Choosing N-representability conditions beyond P, Q and G: 8 electrons in 6 orbitals of the molecule O=COC=S with its O1–C2 bond stretched to 1.65 Å

The molecule C₂H₂O₂S (SMILES O=COC=S, with its heavy atoms numbered from the left), with its O1–C2 bond stretched from 1.18 to 1.65 Å. It lies in the xy plane. Bond lengths in Å: C2–H6 1.10. We keep 8 electrons in 6 localized RHF/6-31G orbitals, and freeze the other 38. Filled in the mean field: 1 = s(O1), 2 = σ(C2–H6), 3 = πz(O1–C2), 4 = p(O1). Empty: 5 = πz*(O1–C2), 6 = σ*(C2–H6).

H = Σ h_pq E_pq + ½ Σ (pq|rs)(E_pq E_rs − δ_qr E_ps), where E_pq = a_p†a_q + b_p†b_q, and a and b annihilate up and down electrons. Our bounds are for this finite model, defined by these rounded integrals, with h_pq = h_qp, (pq|rs) = (qp|rs) = (rs|pq) and all others zero. Repulsion integrals under 3 were replaced by their mean field. All energies are in millihartree.
h11 = −4913, h22 = −3032, h33 = −4058, h44 = −4275, h55 = −2825, h66 = −2100, h12 = 30, h14 = 18, h16 = −51, h24 = 57, h26 = −247, h35 = −555, h46 = −143
(11|11) = 814, (11|22) = 234, (11|33) = 674, (11|44) = 743, (11|55) = 345, (11|66) = 234, (22|22) = 709, (22|33) = 271, (22|44) = 248, (22|55) = 465, (22|66) = 645, (33|33) = 637, (33|44) = 626, (33|55) = 376, (33|66) = 266, (44|44) = 758, (44|55) = 346, (44|66) = 247, (55|55) = 526, (55|66) = 441, (66|66) = 642
(13|13) = 123, (14|14) = 145, (15|15) = 25, (23|23) = 5, (25|25) = 42, (26|26) = 159, (34|34) = 32, (35|35) = 93, (36|36) = 3, (45|45) = 6, (46|46) = 6, (56|56) = 24
(11|12) = −3, (11|16) = 17, (11|24) = −8, (11|26) = 34, (11|35) = 172, (11|46) = 43, (22|14) = −9, (22|16) = −9, (22|24) = 10, (22|26) = 22, (22|35) = −80, (22|46) = −19, (33|12) = −6, (33|16) = 11, (33|24) = −8, (33|26) = 44, (33|35) = 134, (33|46) = 30, (44|12) = −6, (44|16) = 14, (44|24) = −9, (44|26) = 36, (44|35) = 144, (44|46) = 42, (55|12) = −5, (55|26) = 109, (55|35) = −55, (66|14) = −5, (66|16) = −8, (66|24) = 10, (66|26) = −16, (66|35) = −71, (66|46) = −21
(12|26) = −4, (13|15) = 54, (13|25) = −4, (14|16) = 14, (14|46) = 3, (15|25) = −6, (16|26) = 3, (16|35) = 6, (23|25) = −15, (23|36) = 3, (23|56) = −10, (24|26) = −8, (25|36) = −9, (25|56) = 29, (26|35) = −25, (26|46) = 6, (34|45) = 13, (35|46) = 16, (36|56) = −8

How cheaply can we bound the energy E of the lowest singlet to within 0.2? The variational 2-RDM (two-electron reduced density matrix) lower bound, or bootstrap, is a semidefinite program. Its unknowns are the one- and two-body moments (expectation values), and it minimizes ⟨H⟩ under conditions that the true state meets. The moments that it finds, the minimizer, need not be those of any state. They can be taken real, and averaged over spin rotations and the changes of orbitals' signs that leave H unchanged. We start with the sum rules ⟨N⟩ = 8, ⟨E_pq N⟩ = 8⟨E_pq⟩ and ⟨S²⟩ = 0, and with ⟨O†O⟩ ≥ 0 for every O that removes two electrons (the P condition), adds two (Q) or moves one (G). At each step we try further conditions, going on to larger ones, up to a limit, if none gains much. We shortlist them by their results, and from that list keep the cheapest that meets the target, or else the cheapest that gains at least two thirds as much as the best.

For orbital 1, say, α1 = a1†a1, β1 = b1†b1, α1′ = 1 − α1, n1 = E11, m1 = 2 − n1, S1 is its spin, and z1, s1 and d1 project on zero, single and double occupation. A configuration lists the number of electrons in each orbital. The upper bound comes from a trial state, here the lowest singlet eigenvector, at −19095.317. Its main configurations, with their weights rounded down, are 222200 95.5%, 220220 1.9%, 221210 1.3%, 202202 0.75%, 211211 0.17%, 202220 0.08%. Numbers are computed in floating point unless they are called proved. Proved bounds are rounded outwards. Unproved energies and gains can be off by 1 in their last digit, as we round them so that they add up. Working uses the printed numbers, an expectation value given without working uses the unrounded moments, and a 0 may be a small number rounded.

Step 1. P, Q and G give −19096.866, which leaves a gap of 1.549. We show a few of the moments, rounded, in units of 10⁻⁵. We mostly pick ones that differ a lot from the trial state's, or that a test below depends on.
moment | meaning | trial state | minimizer
z2 | σ(C2–H6) empty | 866 | 974
m2m3 | holes in σ(C2–H6) times holes in πz(O1–C2) | 298 | 947
n5n6 | electrons in πz*(O1–C2) times electrons in σ*(C2–H6) | 377 | 1216
S2·S5 | spin correlation of σ(C2–H6) and πz*(O1–C2) | 39 | 81
S2·S6 | spin correlation of σ(C2–H6) and σ*(C2–H6) | −79 | −55
E62² | a pair from σ(C2–H6) to σ*(C2–H6) | −17614 | −18463
E32E65 | electrons from σ(C2–H6) to πz(O1–C2) and from πz*(O1–C2) to σ*(C2–H6) | 1615 | 2181
Against the trial state, the minimizer changes the terms of H that move no electrons by +2.84. Among the others, it saves most on moving a pair from σ(C2–H6) to σ*(C2–H6) (−1.35), then an electron from πz(O1–C2) to πz*(O1–C2) (−0.78), then a pair from πz(O1–C2) to πz*(O1–C2) (−0.75).
With K = n5 + n6 electrons excited, ⟨K(K − 1)⟩/⟨K⟩ would be 1 for double excitations alone. It is 0.85 in the trial state and 1.06 in the minimizer, whose excitations come in larger bunches.

Erdahl's T1 condition is ⟨O†O + OO†⟩ ≥ 0 for any sum O of products of three annihilators. The three-body terms cancel. T2 is like T1, but for products of a creator followed by two annihilators. The negative eigenvalues of the whole T1 matrix, over spin orbitals, add up to −2464 in those units, with most weight on products of the orbitals 256 (19%), 236 (12%), 235 (11%) and 266 (11%). Those of T2 add up to −15098, led by 3†26 (9%), 5†26 (9%), 6†35 (7%) and 2†35 (6%).

To find the numbered tests, we scan thousands of simple inequalities at the minimizer, and pick a few that it breaks, favouring short ones with a large estimated gain.

(1) The spin of σ(C2–H6) can't pair fully with πz(O1–C2) and σ*(C2–H6) at once. They have spin j ≤ 1, and its product with a spin ½ is at least −(j + 1)/2. So S2·(S3 + S6) ≥ −s2.
⟨s2 + S2·S3 + S2·S6⟩ = 85 + (−82) + (−55) = −52, which is impossible. The trial state gives 23.4.

(2) The spin of πz*(O1–C2) can couple to σ(C2–H6) only while that holds one electron, and S2·S5 is −¾ in a singlet and ¼ in a triplet. So S2·S5 ≤ ¼ s2.
⟨¼ s2 − S2·S5⟩ = ¼(85) − 81 ≈ −60, which is impossible. The trial state gives 13.7.

(3) This tests the amplitude for moving two electrons from σ(C2–H6) and πz*(O1–C2) to πz(O1–C2) and σ*(C2–H6) with the T2 operators u = b2†a2a6, v = b2†a3a5 and w = b3†a2a5, writing (u,v) for ⟨u†v + vu†⟩.
(u,u) = ⟨α2β2′α6 + α2′β2α6′⟩ = ⟨½ m2 − z2 + ⅔ S2·S6⟩ = ½(2033) − 974 + ⅔(−55) ≈ 5.8
(v,v) = ⟨β2′α3α5 + β2α3′α5′⟩ = ⟨½ m3 − ¼ m2m3 + ¼ m2n5 − ¼ m3n5 + ⅓ S2·S3 + ⅓ S2·S5 + ⅓ S3·S5⟩ = ½(5919) − ¼(947) + ¼(1265) − ¼(10200) + ⅓(−82) + ⅓(81) + ⅓(−1226) = 80
(w,w) = ⟨α2β3′α5 + α2′β3α5′⟩ = ⟨½ m2 − ¼ m2m3 − ¼ m2n5 + ¼ m3n5 + ⅓ S2·S3 + ⅓ S2·S5 + ⅓ S3·S5⟩ = ½(2033) − ¼(947) − ¼(1265) + ¼(10200) + ⅓(−82) + ⅓(81) + ⅓(−1226) = 2604.5
(u,v) = ⟨a2†a6†a5a3⟩ = ⟨⅙ E23E65 − ⅙ E63E25⟩ = ⅙(106) − ⅙(80) ≈ 4.3
(u,w) = ⟨−a6†b3†b2a5⟩ = ⟨−⅓ E32E65 − ⅙ E62E35⟩ = −⅓(2181) − ⅙(−1281) = −513.5
(v,w) = ⟨−a3†b3†b2a2⟩ = ⟨−½ E32²⟩ = −½(693) = −346.5
For O = 8u + 3v + 2w, (O,O) = 64(5.8) + 9(80) + 4(2604.5) + 48(4.3) + 32(−513.5) + 12(−346.5) ≈ −8874, which is impossible. The trial state gives 1257.

Braces limit O to some orbitals. Three sets in braces give the orbitals for each of O's three factors. Doublet or quartet limits O to that spin. We can ask that a few orbitals have a positive reduced density matrix, with only the electron numbers and spins that the other orbitals can complete. Its higher moments are new unknowns, shared with any other condition on those orbitals.
A condition's cost is its number of Lagrange multipliers: one for an equation or inequality, and r(r + 1)/2 for each spin block with r rows, which makes 2034 for P, Q and G. Its least eigenvalue is that of its matrix at the current minimizer, in the moments' units, with a row for each distinct product of operators. Its gain is the rise in the bound when we add it and solve again. A density matrix has a row for each allowed state. Higher moments are chosen to make the least eigenvalue as large as possible, even where kept conditions share them.
To search for good orbitals for a type of condition, we estimate the gains of many choices, solve with up to three of the most promising, and list the best. Other candidates may just take the orbitals of a numbered test. In all we solve with 14 conditions, and list 8.
condition | cost | least eigenvalue | gain
density matrix of {2,5} | 15 | −30 | 0.100
(2) for every choice of orbitals | 30 | – | 0.100
T2 on {2,5} | 39 | −66 | 0.068
quartet T2 on {2,3,6} | 45 | −120 | 0.411
(1) for every choice of orbitals | 60 | – | 0.087
T2 on {2,3,5}†{6}{2,5,6} | 141 | −194 | 0.754
T1 on {2,3}{5,6}{2,3,5,6} | 146 | −201 | 1.071
T2 on {2,3}†{2,3}{5,6} | 172 | −160 | 0.756
We keep T2 on {2,3,5}†{6}{2,5,6}, and the gap falls to 0.795.

Step 2. The unit is now 10⁻⁴.
moment | meaning | trial state | minimizer
m2m3 | holes in σ(C2–H6) times holes in πz(O1–C2) | 30 | 69
m2n5 | holes in σ(C2–H6) times electrons in πz*(O1–C2) | 63 | 110
n5n6 | electrons in πz*(O1–C2) times electrons in σ*(C2–H6) | 38 | 82
E32E65 | electrons from σ(C2–H6) to πz(O1–C2) and from πz*(O1–C2) to σ*(C2–H6) | 162 | 211
E52E63 | electrons from σ(C2–H6) to πz*(O1–C2) and from πz(O1–C2) to σ*(C2–H6) | 146 | 314

The negative eigenvalues of T1 add up to −118, led by 256 (19%), 236 (15%), 356 (13%) and 235 (10%). Those of T2 add up to −713, led by 3†26 (7%), 5†26 (7%), 2†35 (6%) and 3†35 (5%).

(4) This tests the amplitude for moving two electrons from σ(C2–H6) and πz*(O1–C2) to πz(O1–C2) and σ*(C2–H6) with the T1 operators u = b2a3a5, v = a2b2a6 and w = a3b3a6.
(u,u) = ⟨β2α3α5 + β2′α3′α5′⟩ = ⟨½ n5 + ¼ m2m3 − ¼ m2n5 − ¼ m3n5 − ⅓ S2·S3 − ⅓ S2·S5 + ⅓ S3·S5⟩ = ½(592) + ¼(69) − ¼(110) − ¼(968) − ⅓(−13) − ⅓(4) + ⅓(−118) ≈ 7.4
(v,v) = ⟨α2β2α6 + α2′β2′α6′⟩ = ⟨½ n6 + z2 − ½ m2n6⟩ = ½(192) + 90 − ½(350) = 11
(w,w) = ⟨α3β3α6 + α3′β3′α6′⟩ = ⟨½ n6 + z3 − ½ m3n6⟩ = ½(192) + 197 − ½(70) = 258
(u,v) = ⟨−a2†a6†a5a3⟩ = ⟨−⅙ E23E65 + ⅙ E63E25⟩ = −⅙(19) + ⅙(5) ≈ −2.3
(u,w) = ⟨−a6†b3†b2a5⟩ = ⟨−⅓ E32E65 − ⅙ E62E35⟩ = −⅓(211) − ⅙(−126) ≈ −49
(v,w) = ⟨a3†b3†b2a2⟩ = ⟨½ E32²⟩ = ½(83) = 41.5
For O = 4u − 2v + w, (O,O) = 16(7.4) + 4(11) + 258 − 16(−2.3) + 8(−49) − 4(41.5) ≈ −101, which is impossible. The trial state gives 41. Mixing in 101/142 ≈ 71% of the trial state would repair it, so alone it can close at most that much of the gap.

(5) This tests the amplitude for moving two electrons from σ(C2–H6) and πz*(O1–C2) to πz(O1–C2) and σ*(C2–H6) with the T2 operators u = b2†a2a6, v = b2†a3a5 and w = b3†a2a5.
(u,u) = ⟨α2β2′α6 + α2′β2α6′⟩ = ⟨½ m2 − z2 + ⅔ S2·S6⟩ = ½(203) − 90 + ⅔(−7) ≈ 6.8
(v,v) = ⟨β2′α3α5 + β2α3′α5′⟩ = ⟨½ m3 − ¼ m2m3 + ¼ m2n5 − ¼ m3n5 + ⅓ S2·S3 + ⅓ S2·S5 + ⅓ S3·S5⟩ = ½(564) − ¼(69) + ¼(110) − ¼(968) + ⅓(−13) + ⅓(4) + ⅓(−118) ≈ 7.9
(w,w) = ⟨α2β3′α5 + α2′β3α5′⟩ = ⟨½ m2 − ¼ m2m3 − ¼ m2n5 + ¼ m3n5 + ⅓ S2·S3 + ⅓ S2·S5 + ⅓ S3·S5⟩ = ½(203) − ¼(69) − ¼(110) + ¼(968) + ⅓(−13) + ⅓(4) + ⅓(−118) ≈ 256
(u,v) = ⟨a2†a6†a5a3⟩ = ⟨⅙ E23E65 − ⅙ E63E25⟩ = ⅙(19) − ⅙(5) ≈ 2.3
(u,w) = ⟨−a6†b3†b2a5⟩ = ⟨−⅓ E32E65 − ⅙ E62E35⟩ = −⅓(211) − ⅙(−126) ≈ −49
(v,w) = ⟨−a3†b3†b2a2⟩ = ⟨−½ E32²⟩ = −½(83) = −41.5
For O = 7u + 5v + 2w, (O,O) = 49(6.8) + 25(7.9) + 4(256) + 70(2.3) + 28(−49) + 20(−41.5) ≈ −486, which is impossible. The trial state gives 98.

We solve with 16 conditions, and list 8.
condition | cost | least eigenvalue | gain
(4) alone | 1 | – | 0.109
T2 on {1,2} | 39 | 0.04 | 0.000
T1 on {2,3}{2,3}{5,6} | 39 | −7.2 | 0.149
quartet T2 on {2,3,5} | 45 | −2.7 | 0.020
T1 on {5}{3,5}{2,4,6} | 51 | −8.6 | 0.195
density matrix of {2,5,6} | 91 | −0.81 | 0.282
T1 on {2,3}{5,6}{2,3,5,6} | 146 | −9.2 | 0.340
T2 on {2,3}†{2,3}{5,6} | 172 | −6.2 | 0.197
We keep the density matrix of {2,5,6}, and the gap falls to 0.513.

Step 3.
moment | meaning | trial state | minimizer
m2m3 | holes in σ(C2–H6) times holes in πz(O1–C2) | 30 | 51
m3n5 | holes in πz(O1–C2) times electrons in πz*(O1–C2) | 938 | 959
n5n6 | electrons in πz*(O1–C2) times electrons in σ*(C2–H6) | 38 | 62
E32E65 | electrons from σ(C2–H6) to πz(O1–C2) and from πz*(O1–C2) to σ*(C2–H6) | 162 | 202
E52E63 | electrons from σ(C2–H6) to πz*(O1–C2) and from πz(O1–C2) to σ*(C2–H6) | 146 | 274

The negative eigenvalues of T1 add up to −83, led by 236 (19%), 256 (18%), 356 (16%) and 235 (9%). Those of T2 add up to −489, led by 5†26 (8%), 2†35 (7%), 3†35 (6%) and 6†36 (6%).

(6) This tests the amplitude for moving two electrons from σ(C2–H6) and πz*(O1–C2) to πz(O1–C2) and σ*(C2–H6) with the T1 operators u = a3a5b6, v = a2a3b5, w = a2a5b5 and x = a2a6b6.
(u,u) = ⟨α3α5β6 + α3′α5′β6′⟩ = ⟨½ m3 − ¼ m3n5 − ¼ m3n6 + ¼ n5n6 + ⅓ S3·S5 − ⅓ S3·S6 − ⅓ S5·S6⟩ = 5
(v,v) = ⟨α2α3β5 + α2′α3′β5′⟩ = ⟨½ n5 + ¼ m2m3 − ¼ m2n5 − ¼ m3n5 + ⅓ S2·S3 − ⅓ S2·S5 − ⅓ S3·S5⟩ = 78
(w,w) = ⟨α2α5β5 + α2′α5′β5′⟩ = ⟨½ m2 + d5 − ½ m2n5⟩ = 266
(x,x) = ⟨α2α6β6 + α2′α6′β6′⟩ = ⟨½ m2 + d6 − ½ m2n6⟩ = 9
(u,v) = ⟨−a5†b6†b5a2⟩ = ⟨−⅙ E62n5 − ⅓ E52E65⟩ = 17
(u,w) = ⟨a3†b6†b5a2⟩ = ⟨⅓ E32E65 + ⅙ E62E35⟩ = 46
(u,x) = ⟨a2†a6†a5a3⟩ = ⟨⅙ E23E65 − ⅙ E63E25⟩ = 2
(v,w) = ⟨−a5†a3α2′ + a5†a3β5⟩ = ⟨½ E53n5 − ⅙ E53m2 − ⅙ E52E23⟩ = 123
(v,x) = ⟨a6†b6†b5a3⟩ = ⟨½ E63E65⟩ = 3
(w,x) = ⟨a6†b6†b5a5⟩ = ⟨½ E65²⟩ = 23
For O = 3u + v − w + x, (O,O) = 9(5) + 78 + 266 + 9 + 6(17) − 6(46) + 6(2) − 2(123) + 2(3) − 2(23) = −50, which is impossible. The trial state gives 5.1.

We solve with 16 conditions, and list 7.
condition | cost | least eigenvalue | gain
(6) alone | 1 | – | 0.101
T2 on {1,2} | 39 | 0.16 | 0.000
quartet T2 on {2,3,5} | 45 | −3.0 | 0.072
T1 on {5}{3,5}{2,4,6} | 51 | −6.9 | 0.132
density matrix of {2,3,5} | 91 | −0.45 | 0.161
T1 on {2,6}{5,6}{2,3,5} | 130 | −7.6 | 0.154
T2 on {2,3}†{2,3}{5,6} | 172 | −4.7 | 0.128
The last addition has raised the gain of quartet T2 on {2,3,5} from 0.020 to 0.072. We keep T1 on {5}{3,5}{2,4,6}, and the gap falls to 0.381.

Step 4. The unit is now 10⁻⁵.
moment | meaning | trial state | minimizer
z3 | πz(O1–C2) empty | 1941 | 1969
n5n6 | electrons in πz*(O1–C2) times electrons in σ*(C2–H6) | 377 | 582
S4·S5 | spin correlation of p(O1) and πz*(O1–C2) | −4 | −30
E32E65 | electrons from σ(C2–H6) to πz(O1–C2) and from πz*(O1–C2) to σ*(C2–H6) | 1615 | 1822
E52E63 | electrons from σ(C2–H6) to πz*(O1–C2) and from πz(O1–C2) to σ*(C2–H6) | 1464 | 2010
Against the trial state, the minimizer changes the terms of H that move no electrons by +0.92. Among the others, it saves most on moving two electrons from σ(C2–H6) and πz(O1–C2) to πz*(O1–C2) and σ*(C2–H6) (−0.29), then an electron from πz(O1–C2) to πz*(O1–C2) (−0.22), then a pair from σ(C2–H6) to σ*(C2–H6) (−0.19).

The negative eigenvalues of T1 add up to −553, led by 236 (20%), 256 (14%), 355 (11%) and 226 (10%). Those of T2 add up to −3522, led by 5†26 (8%), 3†35 (6%), 3†26 (6%) and 6†56 (6%).

(7) This tests the amplitude for moving two electrons from σ(C2–H6) and πz*(O1–C2) to πz(O1–C2) and σ*(C2–H6) with the T2 operators u = b3†a3a5, v = b3†a2a6, w = b6†a3a6 and x = b2†a3a6.
(u,u) = ⟨α3β3′α5 + α3′β3α5′⟩ = ⟨½ m3 − z3 + ⅔ S3·S5⟩ = 44
(v,v) = ⟨α2β3′α6 + α2′β3α6′⟩ = ⟨½ m2 − ¼ m2m3 − ¼ m2n6 + ¼ m3n6 + ⅓ S2·S3 + ⅓ S2·S6 + ⅓ S3·S6⟩ = 97
(w,w) = ⟨α3α6β6′ + α3′α6′β6⟩ = ⟨½ n6 − d6 + ⅔ S3·S6⟩ = 162
(x,x) = ⟨β2′α3α6 + β2α3′α6′⟩ = ⟨½ m3 − ¼ m2m3 + ¼ m2n6 − ¼ m3n6 + ⅓ S2·S3 + ⅓ S2·S6 + ⅓ S3·S6⟩ = 3399
(u,v) = ⟨a2†a6†a5a3⟩ = ⟨⅙ E23E65 − ⅙ E63E25⟩ = 21
(u,w) = ⟨−a5†b6†b3a6⟩ = ⟨−⅙ E53n6 − ⅓ E63E56⟩ = 24
(u,x) = ⟨−a6†b3†b2a5⟩ = ⟨−⅓ E32E65 − ⅙ E62E35⟩ = −395
(v,w) = ⟨−a2†b6†b3a3⟩ = ⟨−½ E23E63⟩ = 25
(v,x) = ⟨−a3†b3†b2a2⟩ = ⟨−½ E32²⟩ = −385
(w,x) = ⟨b6†b2α3′ − b6†b2α6⟩ = ⟨−½ E62n6 + ⅓ E62m3 − ⅙ E63E32⟩ = −440
For O = 10u + 4v + 3w + 2x, (O,O) = 100(44) + 16(97) + 9(162) + 4(3399) + 80(21) + 60(24) + 40(−395) + 24(25) + 16(−385) + 12(−440) = −2514, which is impossible. The trial state gives 1906. So alone it can close at most 2514/4420 ≈ 57% of the gap.

T2′ extends T2 by letting each of its two squares add its own single annihilators, on any of the same orbitals, to O.
We solve with 21 conditions, and list 11.
condition | cost | least eigenvalue | gain
(7) alone | 1 | – | 0.022
(7) with any coefficients | 10 | −19 | 0.023
density matrix of {1,2} | 15 | 0.20 | 0.000
T2 on {1,2} | 39 | 1.4 | 0.000
T1 on {3}{1,2,5}{1,2,5} | 51 | −23 | 0.048
T2′ on {1,2} | 81 | 1.4 | 0.000
density matrix of {2,3,5} | 91 | −3.9 | 0.091
T2 on {2,3}†{2,3}{5,6} | 172 | −17 | 0.023
T1 on {2,4,5,6} | 220 | −31 | 0.086
quartet T2 on {2,3,4,5,6}†{2,5,6}{3,5,6} | 465 | −54 | 0.143
T1 on {5,6}{2,4,5}{2,3,4,6} | 480 | −36 | 0.177
We keep quartet T2 on {2,3,4,5,6}†{2,5,6}{3,5,6}, and the gap falls to 0.238.

Step 5.
moment | meaning | trial state | minimizer
m4 | holes in p(O1) | 80 | 107
n5 | electrons in πz*(O1–C2) | 5677 | 5780
m2m4 | holes in σ(C2–H6) times holes in p(O1) | 8 | 52
E53 | an electron from πz(O1–C2) to πz*(O1–C2) | −13910 | −14055
E52E63 | electrons from σ(C2–H6) to πz*(O1–C2) and from πz(O1–C2) to σ*(C2–H6) | 1464 | 1789

The negative eigenvalues of T1 add up to −158, led by 256 (22%), 236 (17%), 466 (15%) and 226 (14%). Those of T2 add up to −1278, led by 5†26 (8%), 3†35 (7%), 3†26 (7%) and 6†56 (6%).

We solve with 8 conditions, and list 4.
condition | cost | least eigenvalue | gain
density matrix of {2,4,6} | 91 | −1.7 | 0.085
density matrices of {1,2,3}, {1,2,6} and {2,4,6} | 273 | −1.7 | 0.098
quartet T2 on {2,3,4,6} | 300 | −7.1 | 0.007
T1 on {2,6}{2,4,5,6}{3,4,5,6} | 510 | −15 | 0.094
We keep the density matrix of {2,4,6}, and the gap falls to 0.153.

These five additions cost 839, and meet the target. Leaving out each addition in turn would lose 0.000, 0.110, 0.002, 0.058 and 0.085. So T2 on {2,3,5}†{6}{2,5,6}, the costliest that the target can spare, could now be dropped, which would save 141 and leave a gap of 0.153. For comparison, P, Q and G would leave 0.080 with all of T1 at a cost of 2695, or 0.001 with all of T2′ at a cost of 30201.

For the conditions that we kept, the Lagrange multipliers write H as a constant plus terms with nonnegative expectation values (a sum-of-squares certificate, too long to print). Rounding them and the trial state, checking in exact arithmetic and rounding the result outwards proves −19095.470 ≤ E ≤ −19095.316.
Evaluating the certificate in the trial state shows where the remaining gap is, rounded so as to add up: 0.004 in P, 0.032 in Q, 0.059 in G, 0.015 in the density matrix of {2,5,6}, 0.001 in T1 on {5}{3,5}{2,4,6}, 0.018 in quartet T2 on {2,3,4,5,6}†{2,5,6}{3,5,6} and 0.024 in the density matrix of {2,4,6}. The other condition has under 0.001.